A particle in a floor plan of 13 rectangles

· · A · ·
· B C D ·
E F G H I
J K L · ·
· M · · ·

The columns are 3, 3, 2, 3 and 1 wide, and the rows, from the top, 2, 3, 1, 2 and 2 high. Bound the lowest eigenvalue λ of the continuum −∇² in the lettered region, with ψ = 0 on its walls. Then bound the probabilities of some well-occupied rectangles.

Bounds, including those on probabilities, are rounded outwards (lower ones down, upper ones up). Gaps and the probabilities' ranges come from the printed bounds.

Enlarging the region lowers λ, so the enclosing 12×10 box gives λ ≥ π²(1/144 + 1/100) ≥ 0.1672. Rounding it into a disc of the same area 62 also lowers it (Faber–Krahn), so λ ≥ 2.4048²π/62 ≥ 0.2930. Along a wall-to-wall chord of length ℓ, the kinetic energy is at least π²/ℓ² per unit probability. Summed over the axis-parallel chords through a point, 1/ℓ² is 1/144 + 1/64 = 13/576 in F and G; 1/64 + 1/64 = 1/32 in B, C, K and L; 1/144 + 1/16 = 5/72 in H; 1/64 + 1/16 = 5/64 in D; 1/144 + 1/9 = 17/144 in E; 1/64 + 1/9 = 73/576 in J and M; and no less in A and I. So λ ≥ 13π²/576 ≥ 0.2227.

The inscribed 5×6 rectangle BCFGKL gives λ ≤ 61π²/900 ≤ 0.6690. A better trial state mixes the normalized ground states of four rectangles, each extended by zero: u₁ on BCFGKL (5×6, level 0.6690), u₂ on BCDFGH (8×4, level 0.7711), u₃ on BFKM (3×8, level 1.251) and u₄ on EFGJKL (8×3, level 1.251). Where they overlap, (∫uᵢuⱼ, ∫∇uᵢ·∇uⱼ) is (0.618, 0.265) for u₁u₂; (0.652, 0.359) for u₁u₃; (0.457, 0.197) for u₁u₄; (0.251, 0.0776) for u₂u₃; (0.0386, −0.186) for u₂u₄; (0.547, 0.169) for u₃u₄. These are rounded to the safe side, and ψ = 10u₁ + 9u₂ + 2u₃ + 4u₄ has ∫ψ² ≥ 395.4472 and ∫|∇ψ|² ≤ 224.3047, so λ ≤ 0.5673.

Hersch's method gives each shared edge its own number p, and adds p∫ψ² over that edge to the energy on one side and −p∫ψ² on the other, which changes nothing in total. Each rectangle then separates into intervals with these Robin coefficients at their ends (∞ at walls), and λ is at least the lowest rectangle's level. The table gives each interval's two coefficients and its ground state, with rounded constants and coordinates measured within the rectangle, and adds up the exact levels, each rounded down.

rectangle | x ends: ground state | y ends: ground state | level ≥
A | (∞, ∞): sin(πx/2) | (−1.43, ∞): sinh(1.42(2−y)) | 2.467 − 2.018 = 0.449
B | (∞, −0.04): sin(0.497x) | (−0.12, ∞): sin(0.434(3−y)) | 0.246 + 0.188 = 0.434
C | (0.04, 0.44): cos(0.439x − 0.091) | (0.11, 1.43): sin(0.488(3−y) + 0.33) | 0.192 + 0.238 = 0.430
D | (−0.44, ∞): sinh(0.337(3−x)) | (0.56, ∞): sin(0.740(3−y)) | −0.114 + 0.547 = 0.433
E | (∞, −1.1): sinh(1.10x) | (−0.38, ∞): sin(1.28(1−y)) | −1.204 + 1.645 = 0.441
F | (1.1, 0.09): sin(0.457x + 0.39) | (0.11, 0.12): cos(0.475y − 0.23) | 0.208 + 0.225 = 0.433
G | (−0.09, 0.88): sin(0.450(2−x) + 0.47) | (0.41, −0.11): cos(0.481y − 0.71) | 0.202 + 0.231 = 0.433
H | (−0.88, 3.08): sinh(0.875(3−x) + 0.29) | (∞, −0.56): sin(1.10y) | −0.766 + 1.209 = 0.443
I | (−3.08, ∞): sinh(3.07(1−x)) | (∞, ∞): sin(πy) | −9.405 + 9.869 = 0.464
J | (∞, −0.73): sinh(0.710x) | (∞, 0.38): sin(0.972y) | −0.504 + 0.944 = 0.440
K | (0.73, 0.28): cos(0.496x − 0.97) | (0.88, −0.11): sin(0.432y + 0.46) | 0.245 + 0.187 = 0.432
L | (−0.28, ∞): sin(0.550(2−x)) | (∞, −0.41): sin(0.361y) | 0.302 + 0.130 = 0.432
M | (∞, ∞): sin(πx/3) | (∞, −0.88): sinh(0.815y) | 1.096 − 0.665 = 0.431

Hence λ ≥ 0.430, set by C. Subdividing tightens this. Each row below uses the optimal p on its grid for the lower bound, and Rayleigh–Ritz with piecewise biquadratic functions for the upper one. Graded parts grow as 1:3:5:… from both ends.

parts per side | numbers p | functions | lower | upper | gap/upper | time
1 | 16 | 33 | 0.433 | 0.488 | 11% | 6 ms
2 equal | 84 | 169 | 0.450 | 0.481 | 6.4% | 20 ms
4 equal | 376 | 753 | 0.463 | 0.478 | 3.1% | 40 ms
8 equal | 1584 | 3169 | 0.4703 | 0.4769 | 1.4% | 0.2 s
8 graded | 1584 | 3169 | 0.4730 | 0.4764 | 0.71% | 0.2 s
16 graded | 6496 | 12993 | 0.47527 | 0.47620 | 0.20% | 0.8 s

The certificate's 0.430 closes 75% of the gap between Faber–Krahn's 0.2930 and the upper bound 0.47620.

Add a potential ±v where the ground state has probability P. As a trial state it gives λ(±v) ≤ λ ± vP, so with λ ≤ 0.47620, Hersch's lower bounds on λ(+v) and λ(−v) confine P.

place | v | λ(+v) ≥ | λ(−v) ≥ | proved range of P | best trial state
C | 0.1 | 0.49606 | 0.44982 | 19.8% to 26.4% | 23.1%
B | 0.1 | 0.49489 | 0.45194 | 18.6% to 24.3% | 21.5%
K | 0.1 | 0.49000 | 0.45613 | 13.8% to 20.1% | 16.8%
F | 0.2 | 0.50344 | 0.44129 | 13.6% to 17.5% | 15.5%